Comparing three shapes by bounds, starting from 6 electrons in 5 orbitals of formaldoxime with its C–N–O angle at 95°

Formaldoxime (CH₃NO, SMILES C=NO), with its C–N–O angle set to 95°. Bond lengths in Å: C–N 1.26; N–O 1.39. We keep 6 electrons in 5 delocalized RHF/cc-pVDZ orbitals, named by their main parts, and freeze the other 18. Filled in the mean field: 1 = σ(N–O) + sp(N), 2 = σ(N–O) − sp(N), 3 = π(C–N). Empty: 4 = π*(C–N), 5 = σ*(N–O).
H = Σ h_pq E_pq + ½ Σ (pq|rs) (E_pq E_rs − δ_qr E_ps), where E_pq = a†_p↑ a_q↑ + a†_p↓ a_q↓. It is defined by these rounded integrals, in millihartree, with h_pq = h_qp and (pq|rs) = (qp|rs) = (rs|pq). Any others are small, and are set to zero.
h11 = −3571, h22 = −3176, h33 = −2747, h44 = −2369, h55 = −2666, h12 = 58, h15 = −385, h25 = −85, h34 = 557
(11|11) = 763, (11|22) = 539, (11|33) = 435, (11|44) = 430, (11|55) = 701, (22|22) = 689, (22|33) = 474, (22|44) = 469, (22|55) = 561, (33|33) = 516, (33|44) = 508, (33|55) = 454, (44|44) = 533, (44|55) = 449, (55|55) = 712
(12|12) = 82, (13|13) = 23, (14|14) = 24, (15|15) = 173, (23|23) = 31, (24|24) = 37, (25|25) = 79, (34|34) = 154, (35|35) = 16, (45|45) = 18
(11|12) = 49, (11|15) = 21, (11|25) = −68, (11|34) = −127, (22|12) = −78, (22|15) = 89, (22|25) = 61, (22|34) = −154, (33|12) = −22, (33|15) = 84, (33|25) = 42, (33|34) = −49, (44|12) = −27, (44|15) = 83, (44|25) = 35, (44|34) = −21, (55|12) = 41, (55|15) = 25, (55|25) = −30, (55|34) = −133
(12|15) = −74, (12|25) = −33, (12|34) = 33, (13|14) = −22, (13|23) = −15, (13|24) = 19, (13|35) = 15, (13|45) = −17, (14|23) = 17, (14|24) = −21, (14|35) = −15, (14|45) = 16, (15|25) = 59, (15|34) = −55, (23|24) = −32, (23|35) = −2, (23|45) = 4, (24|35) = 5, (24|45) = −7, (25|34) = −15, (35|45) = −16

H′ is for the same electrons at another shape. Formaldoxime (CH₃NO, SMILES C=NO), with its C–N–O angle set to 115°. Bond lengths in Å: C–N 1.26; N–O 1.39. We keep 6 electrons in 5 localized RHF/cc-pVDZ orbitals, and freeze the other 18. Filled in the mean field: 1 = σ(N–O), 2 = sp(N), 3 = π(C–N). Empty: 4 = π*(C–N), 5 = σ*(N–O).
H′ has the same form, plus the constant −99 for the change in the energy of the nuclei and frozen electrons:
h11 = −3484, h22 = −3246, h33 = −2707, h44 = −2375, h55 = −2647, h12 = −190, h15 = −396, h25 = −57, h34 = 570
(11|11) = 797, (11|22) = 487, (11|33) = 410, (11|44) = 417, (11|55) = 722, (22|22) = 778, (22|33) = 480, (22|44) = 489, (22|55) = 549, (33|33) = 511, (33|44) = 507, (33|55) = 441, (44|44) = 532, (44|55) = 452, (55|55) = 725
(12|12) = 23, (13|13) = 13, (14|14) = 13, (15|15) = 204, (23|23) = 37, (24|24) = 46, (25|25) = 45, (34|34) = 153, (35|35) = 15, (45|45) = 20
(11|12) = 26, (11|15) = −41, (11|25) = 54, (11|34) = −120, (22|12) = 21, (22|15) = 142, (22|25) = −6, (22|34) = −168, (33|15) = 97, (33|25) = −10, (33|34) = −44, (44|12) = 7, (44|15) = 95, (44|25) = −3, (44|34) = −28, (55|12) = 19, (55|15) = 9, (55|25) = 35, (55|34) = −139
(12|15) = 16, (12|25) = 28, (12|34) = −14, (13|14) = −12, (13|23) = 8, (13|24) = −10, (13|35) = 13, (13|45) = −15, (14|23) = −9, (14|24) = 12, (14|35) = −13, (14|45) = 14, (15|25) = −9, (15|34) = −52, (23|24) = −39, (23|35) = 7, (23|45) = −10, (24|35) = −10, (24|45) = 13, (25|34) = −10, (35|45) = −16

H″ is for the same electrons at another shape. Formaldoxime (CH₃NO, SMILES C=NO), with its C–N–O angle set to 135°. Bond lengths in Å: C–N 1.26; N–O 1.39. The orbitals are named as before.
H″ has the same form, plus the constant −160 for the change in the energy of the nuclei and frozen electrons:
h11 = −3492, h22 = −3208, h33 = −2687, h44 = −2381, h55 = −2633, h12 = −191, h15 = −406, h25 = −47, h34 = 574
(11|11) = 793, (11|22) = 495, (11|33) = 401, (11|44) = 419, (11|55) = 732, (22|22) = 767, (22|33) = 480, (22|44) = 492, (22|55) = 542, (33|33) = 508, (33|44) = 506, (33|55) = 429, (44|44) = 533, (44|55) = 450, (55|55) = 738
(12|12) = 23, (13|13) = 14, (14|14) = 15, (15|15) = 208, (23|23) = 32, (24|24) = 40, (25|25) = 37, (34|34) = 152, (35|35) = 15, (45|45) = 22
(11|12) = 24, (11|15) = −31, (11|25) = 43, (11|34) = −129, (22|12) = 26, (22|15) = 138, (22|25) = 4, (22|34) = −160, (33|15) = 100, (33|25) = −12, (33|34) = −41, (44|12) = 6, (44|15) = 99, (44|25) = −3, (44|34) = −31, (55|12) = 17, (55|15) = 3, (55|25) = 31, (55|34) = −142
(12|15) = 12, (12|25) = 26, (12|34) = −13, (13|14) = −13, (13|23) = 7, (13|24) = −10, (13|35) = 13, (13|45) = −16, (14|23) = −9, (14|24) = 12, (14|35) = −14, (14|45) = 16, (15|25) = −9, (15|34) = −50, (23|24) = −34, (23|35) = 6, (23|45) = −10, (24|35) = −9, (24|45) = 13, (25|34) = −11, (35|45) = −17

In its lowest singlet level, is the middle shape the lowest of the three, the highest, or neither? Prove the answer. The answer is for these Hamiltonians, not the real molecule. The exact low levels and their states were computed first, by diagonalization. No proof relies on them, but they were used to pose the problem, and help to choose where to start. A ket such as |2u2d0⟩ is the normalized, spin-adapted configuration with those occupations n1, n2, …, where u and d are single electrons that raise and lower the running spin by ½ (Condon–Shortley phases, creators in orbital order). Numbers are shown rounded, so 0.00 need not be exactly zero, and bounds are rounded outwards. Any number whose inputs aren't all shown comes from unrounded values, and a list of the lowest or largest may stop within a tie.

Setting up
E₁ ≤ E₂ ≤ … are the levels of H on the 50 singlet configurations of 6 electrons.
Measure energies from ⟨22200|H|22200⟩ = 2h11 + 2h22 + 2h33 + (11|11) + (22|22) + (33|33) + 4(11|22) + 4(11|33) + 4(22|33) − 2(12|12) − 2(13|13) − 2(23|23) = −2·3571 − 2·3176 − 2·2747 + 763 + 689 + 516 + 4·539 + 4·435 + 4·474 − 2·82 − 2·23 − 2·31 = −11500. The mean field of |22200⟩, F_pq = h_pq + Σ_r n_r [(pq|rr) − ½(pr|rq)], has F11 = −965, F22 = −574, F33 = −467, F44 = 230 and F55 = 498.
The lowest diagonal energies:
  |22200⟩ at 0
  ⟨2u2d0|H|2u2d0⟩ = F44 − F22 − (22|44) + 2(24|24) = 230 + 574 − 469 + 2·37 = 409
  |22ud0⟩ at 497
E′₁ ≤ E′₂ ≤ … are the levels of H′ on the 50 singlet configurations of 6 electrons. In the working for a level of H′, every H and integral refers to H′. The mean field of |22200⟩ in H′ has F11 = −929, F22 = −594, F33 = −466, F44 = 239, F55 = 513 and F12 = −151, with the rest at most 2 in size.
The lowest diagonal energies:
  |22200⟩ at −25
  ⟨2u2d0|H′|2u2d0⟩ = −25 + F44 − F22 − (22|44) + 2(24|24) = −25 + 239 + 594 − 489 + 2·46 = 411 (sp(N) → π*)
  |22ud0⟩ at 479, |22u0d⟩ at 543
E″₁ ≤ E″₂ ≤ … are the levels of H″ on the 50 singlet configurations of 6 electrons. In the working for a level of H″, every H and integral refers to H″. The mean field of |22200⟩ in H″ has F11 = −944, F22 = −546, F33 = −463, F44 = 246, F55 = 513 and F12 = −148, with the rest at most 2 in size.
The lowest diagonal energies:
  |22200⟩ at 0
  ⟨2u2d0|H″|2u2d0⟩ = F44 − F22 − (22|44) + 2(24|24) = 246 + 546 − 492 + 2·40 = 380 (sp(N) → π*)
  |22ud0⟩ at 507, |22u0d⟩ at 577, |2u20d⟩ at 591

Second-order estimates
A configuration with coupling r that lies Δ higher should lower a state by the gain √(Δ²/4 + r²) − Δ/2 ≈ r²/Δ. Summed gains steer the work but prove nothing:
  E₁ from |22200⟩: 0 − 32 for |22020⟩ (r = 154, Δ = 719) − 15 for |02202⟩ (r = 173, Δ = 1943) − 20 for the rest = −67
  E′₁ from |22200⟩: −25 − 31 for |22020⟩ (r = 153, Δ = 731) − 21 for |02202⟩ (r = 204, Δ = 1926) − 11 for the rest = −88
  E″₁ from |22200⟩: 0 − 30 for |22020⟩ (r = 152, Δ = 739) − 22 for |02202⟩ (r = 208, Δ = 1933) − 9.7 for the rest = −62

So try to prove E′₁ − E₁ < 0, which takes an upper bound on E′₁ and a lower bound on E₁.

A trial state for E′₁
Let ψ be the normalized lowest state in a trial space of selected configurations, with the mean μ (an upper bound), the residual r = (H − μ)ψ and the variance σ² = |r|². Select |22200⟩. Then μ = −25.0 and σ² = 79200. Each addition cancels its share of σ², but brings new residuals.
Candidates to add:
  |22020⟩ (π² → π*²): r = 153, Δ = 731, gain 31, share 30%
  |u2udd⟩: r = −68, Δ = 1466.5, gain 3.1, share 6%
  |u2dud⟩: r = 65, Δ = 1147.5, gain 3.7, share 5%
  |02202⟩ (σ² → σ*²): r = 204, Δ = 1926, gain 21, share 53%
This step's goal is to bring the upper bound on E′₁ below −80.6. Steps of up to four configurations were tried, but the best of each size falls short of that, so settle for a smaller one. Add |22020⟩ and |02202⟩, the best two of these for μ. Then μ = −75.99 and σ² = 13000.

A lower bound on E₁
The bootstrap bounds an operator from below by writing it, at fixed electron number and spin, as a constant plus spin-summed squares |O|² = O†O of combinations of aa, a†a† or a†a (the P, Q and G conditions). Its certificates are checked exactly but not printed. The bootstrap of H itself gives E₁ ≥ −63.8. Below, S_pq = ½ a†_p σ a_q is a spin density. In |22200⟩ the squares add up to 63.8, with 35 from densities, 13 from spin densities, 12 from hole pairs and the rest from electron pairs. That includes 29 from 221|E_15 − 0.8E_34 + 0.4E_25 − 0.2E_43 + …|² and 10 from 119|S_34 − 0.7S_15 + 0.4S_22 − 0.3S_12 − 0.2S_43 + …|².

Hence E′₁ − E₁ ≤ −75.9 + 63.8 = −12.1, which is below 0.

To second order, E′₁ ≈ −85. So try to prove E″₁ − E′₁ > 0, which takes a lower bound on E″₁ and an upper bound on E′₁.

A lower bound on E″₁
The bootstrap of H″ itself gives E″₁ ≥ −61.1. In |22200⟩ the squares add up to 61.1, with 31 from densities, 17 from spin densities, 10 from hole pairs and the rest from electron pairs. That includes 25 from 298|E_15 − 0.6E_34 − 0.2E_43 + …|² and 12 from 164|S_15 − 0.8S_34 − 0.4S_22 + 0.2S_25 + 0.2S_43 + …|².

Hence E″₁ − E′₁ ≥ −61.1 + 75.9 = 14.8, which is above 0. The middle shape is the lowest of the three.